A strict-correlation bound on the ground state of four electrons hopping on 8 sites of a face-centred cubic lattice

A finite lattice model has four spin-polarized electrons, at most one per site. With coordinates in units of 1/√2, the sites are A (2,0,0), B (1,1,0), C (1,0,1), D (0,1,1), E (2,1,1), F (1,2,1), G (1,1,2), H (0,2,2). The softened Coulomb pair energy 180/(r + 2) is rounded to w = 60, 53, 48, 40 at squared distances r² = 1, 2, 3, 6. An attraction −w to each of A and C (−90 on the site itself) gives the rounded site energies v = A −150, B −120, C −150, D −108, E −120, F −101, G −108, H −88. With n_i counting the particles on site i, the Hamiltonian is Ĥ = T + Σ v_i n_i + W, where W is the total repulsion and T hops with amplitude −t = −15 along the bonds AB, AC, AE, BC, BD, BE, BF, CD, CE, CG, DF, DG, DH, EF, EG, FG, FH, GH. E₀ is its lowest eigenvalue.

Bounds are rounded outwards (lower ones down, upper ones up). Gaps come from the printed numbers.

The pair energies are
   B  C  D  E  F  G  H
A 60 60 48 60 48 48 40
B    60 60 60 60 53 48
C       60 60 53 60 48
D          53 60 60 60
E             60 60 48
F                60 60
G                   60

Upper bounds. Without hopping, a best configuration (list of occupied sites) is ABCH, with repulsion 60 + 60 + 40 + 60 + 48 + 48 = 316 and site energy −508, so E₀ ≤ −192. A trial vector from diagonalizing 70 states gives E₀ ≤ −258.745, with ⟨n⟩ = A 0.99, B 0.39, C 0.91, D 0.23, E 0.39, F 0.34, G 0.23, H 0.52. Gaps are relative to the 66.745 that hopping gains.

Lower bounds. For any potential u, Ĥ = (T + Σ (v_i + u_i) n_i) + (W − Σ u_i n_i). The first part describes free fermions, and is at least the sum of its lowest filled levels, which are rounded down here. The second is classical, and is at least its minimum over the 70 configurations.
1. Take u = 0. The filled levels sum to −195.037 − 148.767 − 132.558 − 115.156 = −591.518. The classical minimum is 309, at ABGH (tied with ACFH and ADEH). So E₀ ≥ −282.518 (gap 36%).
2. Take u = −v, which leaves bare hopping. The filled levels sum to −69.687 − 25.981 + 0.000 + 0.000 = −95.668. The classical minimum is 316 − 508 = −192, at ABCH (tied with ACEH). So E₀ ≥ −287.668 (gap 43%).
3. Take the mean field of the trial occupations, Σ_{j≠i} w_ij ⟨n_j⟩, rounded and shifted: u = (0, 48, 16, 51, 48, 40, 51, 8). The filled levels sum to −173.901 − 133.799 − 107.647 − 79.628 = −494.975. The classical minimum is 346 − 198 = 148, at BDEG. So E₀ ≥ −346.975 (gap 132%).
4. Maximize over u, which is Kohn–Sham theory with the strictly correlated functional, and round: u = (29, 37, 37, 25, 37, 25, 25, 0). The filled levels sum to −162.888 − 124.569 − 100.947 − 86.666 = −475.070. The classical minimum is 341 − 128 = 213, at ABCF (tied with 15 others). So E₀ ≥ −262.070 (gap 5.0%).

Before u is rounded, mixtures of the free ground states and of the classical minima share one density, A 0.97, B 0.37, C 0.89, D 0.23, E 0.37, F 0.36, G 0.23, H 0.58 (uncertified). The determinant of the filled levels is itself a trial state, with energy at most −258.0. The gap of 3.325 has two sources: the trial vector lies 0.508 above step 4's sum of levels and 2.817 above its classical minimum. Eight of the vector's likeliest configurations are
configuration | repulsion W | Σu | W − Σu above its minimum | probability
ABCH | 60 + 60 + 40 + 60 + 48 + 48 = 316 | 103 | 0 | 0.159
ACEH | 60 + 60 + 40 + 60 + 48 + 48 = 316 | 103 | 0 | 0.159
ACFH | 60 + 48 + 40 + 53 + 48 + 60 = 309 | 91 | 5 | 0.110
ABCG | 60 + 60 + 48 + 60 + 53 + 60 = 341 | 128 | 0 | 0.076
ACDE | 60 + 48 + 60 + 60 + 60 + 53 = 341 | 128 | 0 | 0.076
ABCD | 60 + 60 + 48 + 60 + 60 + 60 = 348 | 128 | 7 | 0.066
ACEG | 60 + 60 + 48 + 60 + 60 + 60 = 348 | 128 | 7 | 0.066
ABCF | 60 + 60 + 48 + 60 + 60 + 53 = 341 | 128 | 0 | 0.050

Changing the hopping, with u optimized anew and each gap relative to that hopping's gain:
t | E₀ ≥, with u = 0 | E₀ ≥, best u | E₀ ≤ | gap
1 | −231.4 | −194.165 | −193.712 | 26%
3 | −234.0 | −202.26 | −200.56 | 20%
10 | −258.3 | −236.08 | −233.31 | 6.7%
15 | −282.6 | −262.070 | −258.745 | 5.0%
30 | −367.1 | −344.57 | −338.72 | 4.0%
100 | −804.5 | −780.69 | −772.67 | 1.4%